Temple–Kato bounds from the top down for a quartic single well

(a) A particle on the line has H = −d²/dx² + V with V = x⁴/2 + x³/5 (ħ²/2m = 1). E₀ < E₁ < … are its levels. Starting from a crude lower bound on E₂, enclose E₁ and then E₀.
(b) As in (a), with V = x⁴ + x³/5.
(c) As in (a), with V = 2x⁴ + x³/5.

Bounds are rounded outwards (lower ones down, upper ones up), and energy variances are rounded up. Gaps and percentages come from the rounded numbers as printed.

(a) The harmonic potential V₀ = 16x²/9 + 8x/27 has levels eₙ = (4/3)(2n + 1) − 1/81. Since
  V − V₀ + 26/15 = x⁴/2 + x³/5 − 16x²/9 − 8x/27 + 26/15 = (1/2)(x² + x/5 − 11/6)² + (19/810)(x + 3/2)² + 49x²/4050 ≥ 0
min–max gives E₂ ≥ 539/81 − 26/15 = 1993/405 > 24/5.

Write η for a state's mean energy and σ² for its variance. For χ = xφ with φ = e^(−3x²/4), (H − 3)χ = (x⁵/2 + x⁴/5 − 9x³/4 + 3x/2)φ. Averaging over the normalized φ², x is Gaussian with mean 0 and variance 1/3, so ⟨x²⟩ = 1/3, ⟨x⁴⟩ = 1/3, ⟨x⁵⟩ = 0, ⟨x⁶⟩ = 5/9, ⟨x⁷⟩ = 0, ⟨x⁸⟩ = 35/27, ⟨x⁹⟩ = 0 and ⟨x¹⁰⟩ = 35/9. Then
  ‖χ‖² = ⟨x²⟩ = 1/3
  (χ, (H − 3)χ) = ⟨x⁶/2 + x⁵/5 − 9x⁴/4 + 3x²/2⟩ = 5/18 − 3/4 + 1/2 = 1/36
  ‖(H − 3)χ‖² = ⟨x¹⁰/4 + x⁹/5 − 221x⁸/100 − 9x⁷/10 + 105x⁶/16 + 3x⁵/5 − 27x⁴/4 + 9x²/4⟩ = 35/36 − 1547/540 + 175/48 − 9/4 + 3/4 = 547/2160
so η₁ = 3 + (1/36)/(1/3) = 37/12 and σ₁² = (547/2160)/(1/3) − (1/12)² = 271/360. As (H − E₁)(H − 24/5) ≥ 0, E₁ ≥ 37/12 − (271/360)/(24/5 − 37/12) = 3269/1236 > 2.644.

Now E₁ ≥ 13/5 serves in Temple's inequality for the lowest level. For ψ = φ = e^(−5x²/8), (H − 1)ψ = (x⁴/2 + x³/5 − 25x²/16 + 1/4)φ. Averaging over the normalized φ², x is Gaussian with mean 0 and variance 2/5, so ⟨x²⟩ = 2/5, ⟨x³⟩ = 0, ⟨x⁴⟩ = 12/25, ⟨x⁵⟩ = 0, ⟨x⁶⟩ = 24/25, ⟨x⁷⟩ = 0 and ⟨x⁸⟩ = 336/125. Then
  (ψ, (H − 1)ψ) = ⟨x⁴/2 + x³/5 − 25x²/16 + 1/4⟩ = 6/25 − 5/8 + 1/4 = −27/200
  ‖(H − 1)ψ‖² = ⟨x⁸/4 + x⁷/5 − 609x⁶/400 − 5x⁵/8 + 689x⁴/256 + x³/10 − 25x²/32 + 1/16⟩ = 84/125 − 1827/1250 + 2067/1600 − 5/16 + 1/16 = 10091/40000
so η = 1 − 27/200 = 173/200 and σ² = 10091/40000 − (27/200)² < 0.235. Thus E₀ ≥ 173/200 − 0.235/(13/5 − 173/200) = 50631/69400 > 0.729.

Since E₀ ≤ 173/200, also (H − 173/200)(H − E₁) ≥ 0, and χ gives Kato's E₁ ≤ 37/12 + (271/360)/(37/12 − 173/200) = 54667/15972 < 3.423.

So 0.729 ≤ E₀ ≤ 0.865, a gap of 16% of the zero-point energy (0.829). Numerically (uncertified) E₀ ≈ 0.8277. On the same scale the lower bound misses it by 12%, and the upper by 4.5%. The interval 2.644 ≤ E₁ ≤ 3.423, around the numerical 2.9815, is 36% of the numerical spacing.

(b) The harmonic potential V₀ = 25x²/9 + 10x/27 has levels eₙ = (5/3)(2n + 1) − 1/81. Since
  V − V₀ + 11/5 = x⁴ + x³/5 − 25x²/9 − 10x/27 + 11/5 = (x² + x/10 − 7/5)² + (11/900)(x − 122/33)² + 65/891 ≥ 0
min–max gives E₂ ≥ 674/81 − 11/5 = 2479/405 > 6.

For χ = xφ with φ = e^(−x²), (H − 4)χ = (x⁵ + x⁴/5 − 4x³ + 2x)φ. Averaging over the normalized φ², x is Gaussian with mean 0 and variance 1/4, so ⟨x²⟩ = 1/4, ⟨x⁴⟩ = 3/16, ⟨x⁵⟩ = 0, ⟨x⁶⟩ = 15/64, ⟨x⁷⟩ = 0, ⟨x⁸⟩ = 105/256, ⟨x⁹⟩ = 0 and ⟨x¹⁰⟩ = 945/1024. Then
  ‖χ‖² = ⟨x²⟩ = 1/4
  (χ, (H − 4)χ) = ⟨x⁶ + x⁵/5 − 4x⁴ + 2x²⟩ = 15/64 − 3/4 + 1/2 = −1/64
  ‖(H − 4)χ‖² = ⟨x¹⁰ + 2x⁹/5 − 199x⁸/25 − 8x⁷/5 + 20x⁶ + 4x⁵/5 − 16x⁴ + 4x²⟩ = 945/1024 − 4179/1280 + 75/16 − 3 + 1 = 1769/5120
so η₁ = 4 + (−1/64)/(1/4) = 63/16 and σ₁² = (1769/5120)/(1/4) − (1/16)² = 441/320. As (H − E₁)(H − 6) ≥ 0, E₁ ≥ 63/16 − (441/320)/(6 − 63/16) = 2877/880 > 3.269.

Now E₁ ≥ 13/4 serves in Temple's inequality for the lowest level. For ψ = φ = e^(−3x²/4), (H − 1)ψ = (x⁴ + x³/5 − 9x²/4 + 1/2)φ. Averaging over the normalized φ², x is Gaussian with mean 0 and variance 1/3, so ⟨x²⟩ = 1/3, ⟨x³⟩ = 0, ⟨x⁴⟩ = 1/3, ⟨x⁵⟩ = 0, ⟨x⁶⟩ = 5/9, ⟨x⁷⟩ = 0 and ⟨x⁸⟩ = 35/27. Then
  (ψ, (H − 1)ψ) = ⟨x⁴ + x³/5 − 9x²/4 + 1/2⟩ = 1/3 − 3/4 + 1/2 = 1/12
  ‖(H − 1)ψ‖² = ⟨x⁸ + 2x⁷/5 − 223x⁶/50 − 9x⁵/10 + 97x⁴/16 + x³/5 − 9x²/4 + 1/4⟩ = 35/27 − 223/90 + 97/48 − 3/4 + 1/4 = 733/2160
so η = 1 + 1/12 = 13/12 and σ² = 733/2160 − (1/12)² = 359/1080. Thus E₀ ≥ 13/12 − (359/1080)/(13/4 − 13/12) = 544/585 > 0.929.

Since E₀ ≤ 13/12, also (H − 13/12)(H − E₁) ≥ 0, and χ gives Kato's E₁ ≤ 63/16 + (441/320)/(63/16 − 13/12) = 48447/10960 < 4.421.

So 0.929 ≤ E₀ ≤ 1.084, a gap of 15% of the zero-point energy (1.06). Numerically (uncertified) E₀ ≈ 1.0549. On the same scale the lower bound misses it by 12%, and the upper by 2.7%. The interval 3.269 ≤ E₁ ≤ 4.421, around the numerical 3.7861, is 42% of the numerical spacing.

(c) The harmonic potential V₀ = 169x²/36 has levels eₙ = (13/6)(2n + 1). Since
  V − V₀ + 16/5 = 2x⁴ + x³/5 − 169x²/36 + 16/5 = 2(x² + x/20 − 6/5)² + (9/200)(x + 8/3)² + x²/18 ≥ 0
min–max gives E₂ ≥ 65/6 − 16/5 = 229/30 > 15/2.

For χ = xφ with φ = e^(−5x²/4), (H − 5)χ = (2x⁵ + x⁴/5 − 25x³/4 + 5x/2)φ. Averaging over the normalized φ², x is Gaussian with mean 0 and variance 1/5, so ⟨x²⟩ = 1/5, ⟨x⁴⟩ = 3/25, ⟨x⁵⟩ = 0, ⟨x⁶⟩ = 3/25, ⟨x⁷⟩ = 0, ⟨x⁸⟩ = 21/125, ⟨x⁹⟩ = 0 and ⟨x¹⁰⟩ = 189/625. Then
  ‖χ‖² = ⟨x²⟩ = 1/5
  (χ, (H − 5)χ) = ⟨2x⁶ + x⁵/5 − 25x⁴/4 + 5x²/2⟩ = 6/25 − 3/4 + 1/2 = −1/100
  ‖(H − 5)χ‖² = ⟨4x¹⁰ + 4x⁹/5 − 624x⁸/25 − 5x⁷/2 + 785x⁶/16 + x⁵ − 125x⁴/4 + 25x²/4⟩ = 756/625 − 13104/3125 + 471/80 − 15/4 + 5/4 = 20191/50000
so η₁ = 5 + (−1/100)/(1/5) = 99/20 and σ₁² = (20191/50000)/(1/5) − (1/20)² < 2.02. As (H − E₁)(H − 15/2) ≥ 0, E₁ ≥ 99/20 − 2.02/(15/2 − 99/20) = 4241/1020 > 4.157.

Now E₁ ≥ 33/8 serves in Temple's inequality for the lowest level. For ψ = φ = e^(−x²), (H − 1)ψ = (2x⁴ + x³/5 − 4x² + 1)φ. Averaging over the normalized φ², x is Gaussian with mean 0 and variance 1/4, so ⟨x²⟩ = 1/4, ⟨x³⟩ = 0, ⟨x⁴⟩ = 3/16, ⟨x⁵⟩ = 0, ⟨x⁶⟩ = 15/64, ⟨x⁷⟩ = 0 and ⟨x⁸⟩ = 105/256. Then
  (ψ, (H − 1)ψ) = ⟨2x⁴ + x³/5 − 4x² + 1⟩ = 3/8 − 1 + 1 = 3/8
  ‖(H − 1)ψ‖² = ⟨4x⁸ + 4x⁷/5 − 399x⁶/25 − 8x⁵/5 + 20x⁴ + 2x³/5 − 8x² + 1⟩ = 105/64 − 1197/320 + 15/4 − 2 + 1 = 13/20
so η = 1 + 3/8 = 11/8 and σ² = 13/20 − (3/8)² = 163/320. Thus E₀ ≥ 11/8 − (163/320)/(33/8 − 11/8) = 1047/880 > 1.189.

Since E₀ ≤ 11/8, also (H − 11/8)(H − E₁) ≥ 0, and χ gives Kato's E₁ ≤ 99/20 + 2.02/(99/20 − 11/8) = 15773/2860 < 5.516.

So 1.189 ≤ E₀ ≤ 1.375, a gap of 14% of the zero-point energy (1.33). Numerically (uncertified) E₀ ≈ 1.3338. On the same scale the lower bound misses it by 11%, and the upper by 3.1%. The interval 4.157 ≤ E₁ ≤ 5.516, around the numerical 4.7819, is 39% of the numerical spacing.